The order of the low levels of LiHe³⁺ at R = 1.5 bohr

Two electrons move in the continuum around fixed nuclei: Li and He are a distance R apart, where R = 1.5. In atomic units Ĥ = h₁ + h₂ + 1/r₁₂, with h = −∇²/2 − 3/r_Li − 2/r_He. Energies omit the nuclear repulsion, 6/1.5 = 4. The point group is C∞v, of whose rotations about the z axis only multiples of 45° are used to sort the states. Levels are numbered 1¹Σ⁺, 2¹Σ⁺, … in each sector. How much of their order can be proved?

Bounds are rounded outwards (lower ones down, upper ones up). Gaps come from the printed numbers.

The states of h below −0.65 are counted by the eigenvalues above 1 of its Birman–Schwinger kernel. Expanding that in 1300 Sturmians, with a bound on the rest, shows that eigenvalue number 30 is at most 0.964, so there are only 29: 9×σ + 6×π + 3×δ + φ. Gaussian orbitals |i⟩ approximate those, and 6×σ + 4×π + δ more allow for correlation. Bounds on their residuals prove h ≥ Σ eᵢ|i⟩⟨i| − 0.65(1 − P), where P projects on all 45. These are the main ones used below, with their radius about the centre of charge, their mean inverse distance from each kind of centre (which shows where they sit) and their e:

orbital | √⟨r²⟩ | ⟨1/r_Li⟩ | ⟨1/r_He⟩ | e
1σ | 0.799 | 2.93 | 0.72 | −5.872
2σ | 1.12 | 0.86 | 2.06 | −3.874
1π | 1.52 | 0.83 | 0.67 | −2.285
3σ | 2.07 | 0.81 | 0.46 | −1.949
4σ | 1.7 | 0.81 | 0.85 | −1.733
5σ | 2.6 | 0.47 | 0.64 | −1.487
2π | 2.2 | 0.56 | 0.59 | −1.435
1δ | 2.6 | 0.46 | 0.44 | −1.237
3π | 3.3 | 0.42 | 0.37 | −1.128

Without repulsion a configuration has its bare energy, the sum of its e. A state with an electron outside P is only known to lie above −5.872 − 0.65 = −6.522, a ceiling on every bound from these orbitals. Bazley's projection restores part of the repulsion: by Cauchy–Schwarz, 1/r₁₂ is at least the operator that is (Q r₁₂ Q)⁻¹ on a set Q of configurations and 0 elsewhere, so that replacement lowers every level. Here Q holds all 2025 products, and the true Ĥ in the same space gives upper bounds (48 s). Each gap is relative to the level's distance below the one-electron ion at −5.870.

level | leading configuration (uncertified) | its bare energy | lower | upper | gap
1¹Σ⁺ | (1σ)² 92% | −5.872 − 5.872 = −11.744 | −10.194 | −10.102 | 2.2%
1³Σ⁺ | 1σ 2σ over 99% | −5.872 − 3.874 = −9.746 | −9.067 | −9.060 | 0.22%
2¹Σ⁺ | 1σ 2σ 92% | −5.872 − 3.874 = −9.746 | −8.893 | −8.850 | 1.4%
1³Π | 1σ 1π 95% | −5.872 − 2.285 = −8.157 | −7.471 | −7.463 | 0.50%
1¹Π | 1σ 1π 91% | −5.872 − 2.285 = −8.157 | −7.410 | −7.394 | 1.0%
2³Σ⁺ | 1σ 3σ 92% | −5.872 − 1.949 = −7.821 | −7.236 | −7.229 | 0.52%
3¹Σ⁺ | 1σ 3σ 81% | −5.872 − 1.949 = −7.821 | −7.178 | −7.161 | 1.3%
3³Σ⁺ | 1σ 4σ 65% | −5.872 − 1.733 = −7.605 | −7.002 | −6.989 | 1.2%
4¹Σ⁺ | 1σ 5σ 53% | −5.872 − 1.487 = −7.359 | −6.943 | −6.915 | 2.7%
4³Σ⁺ | 1σ 5σ 65% | −5.872 − 1.487 = −7.359 | −6.931 | −6.920 | 1.0%
5¹Σ⁺ | 1σ 4σ 52% | −5.872 − 1.733 = −7.605 | −6.912 | −6.895 | 1.7%
2³Π | 1σ 2π 91% | −5.872 − 1.435 = −7.307 | −6.816 | −6.804 | 1.3%
2¹Π | 1σ 2π 86% | −5.872 − 1.435 = −7.307 | −6.800 | −6.784 | 1.8%
1³Δ | 1σ 1δ 92% | −5.872 − 1.237 = −7.109 | −6.693 | −6.683 | 1.2%
1¹Δ | 1σ 1δ 92% | −5.872 − 1.237 = −7.109 | −6.692 | −6.681 | 1.4%
3³Π | 1σ 3π 89% | −5.872 − 1.128 = −7.000 | −6.637 | −6.630 | 0.92%

The same calculation puts every other level at −6.625 or above, so exactly 5·1 + 3·2 + 4·3 + 4·6 = 47 states lie lower, counting each level's spin and spatial degeneracy. The proved order is 1¹Σ⁺ < 1³Σ⁺ < 2¹Σ⁺ < 1³Π < 1¹Π < 2³Σ⁺ < 3¹Σ⁺ < 3³Σ⁺ < {4¹Σ⁺, 4³Σ⁺} < 5¹Σ⁺ < 2³Π < 2¹Π < {1³Δ, 1¹Δ} < 3³Π, with overlapping enclosures in braces. Repulsion puts 4³Σ⁺ below 5¹Σ⁺, although 1σ 5σ starts 0.246 above 1σ 4σ.

Separate Temple–Lehmann bounds with correlated Gaussians, listed only where they beat Bazley's and at least halve the gap, narrow 1¹Σ⁺ to [−10.1088395, −10.1088197], 1³Σ⁺ to [−9.0613751, −9.0613611], 2¹Σ⁺ to [−8.854389, −8.854317], 1³Π to [−7.464557, −7.464302], 1¹Π to [−7.395989, −7.395641], 2³Σ⁺ to [−7.2322, −7.2300] and 3³Σ⁺ to [−6.9998, −6.9942].

Where one configuration makes up at least half of both a triplet and a singlet of the same symmetry, the best of these enclosures test Hund's rule. The means are those of the pure configuration in each spin:

configuration | levels | ⟨r₁₂⟩ | ⟨1/r₁₂⟩ | singlet − triplet | lower level
1σ 2σ | 1³Σ⁺, 2¹Σ⁺ | 1.60, 1.46 | 0.699, 0.897 | [0.2069721, 0.2070581] | triplet
1σ 1π | 1³Π, 1¹Π | 1.60, 1.49 | 0.742, 0.871 | [0.068313, 0.068916] | triplet
1σ 3σ | 2³Σ⁺, 3¹Σ⁺ | 1.85, 1.80 | 0.643, 0.776 | [0.0520, 0.0712] | triplet
1σ 4σ | 3³Σ⁺, 5¹Σ⁺ | 1.81, 1.75 | 0.682, 0.808 | [0.0822, 0.1048] | triplet
1σ 5σ | 4³Σ⁺, 4¹Σ⁺ | 2.76, 2.75 | 0.428, 0.458 | [−0.023, 0.016] | undecided
1σ 2π | 2³Π, 2¹Π | 2.25, 2.23 | 0.536, 0.570 | [0.004, 0.032] | triplet
1σ 1δ | 1³Δ, 1¹Δ | 2.52, 2.52 | 0.460, 0.466 | [−0.009, 0.012] | undecided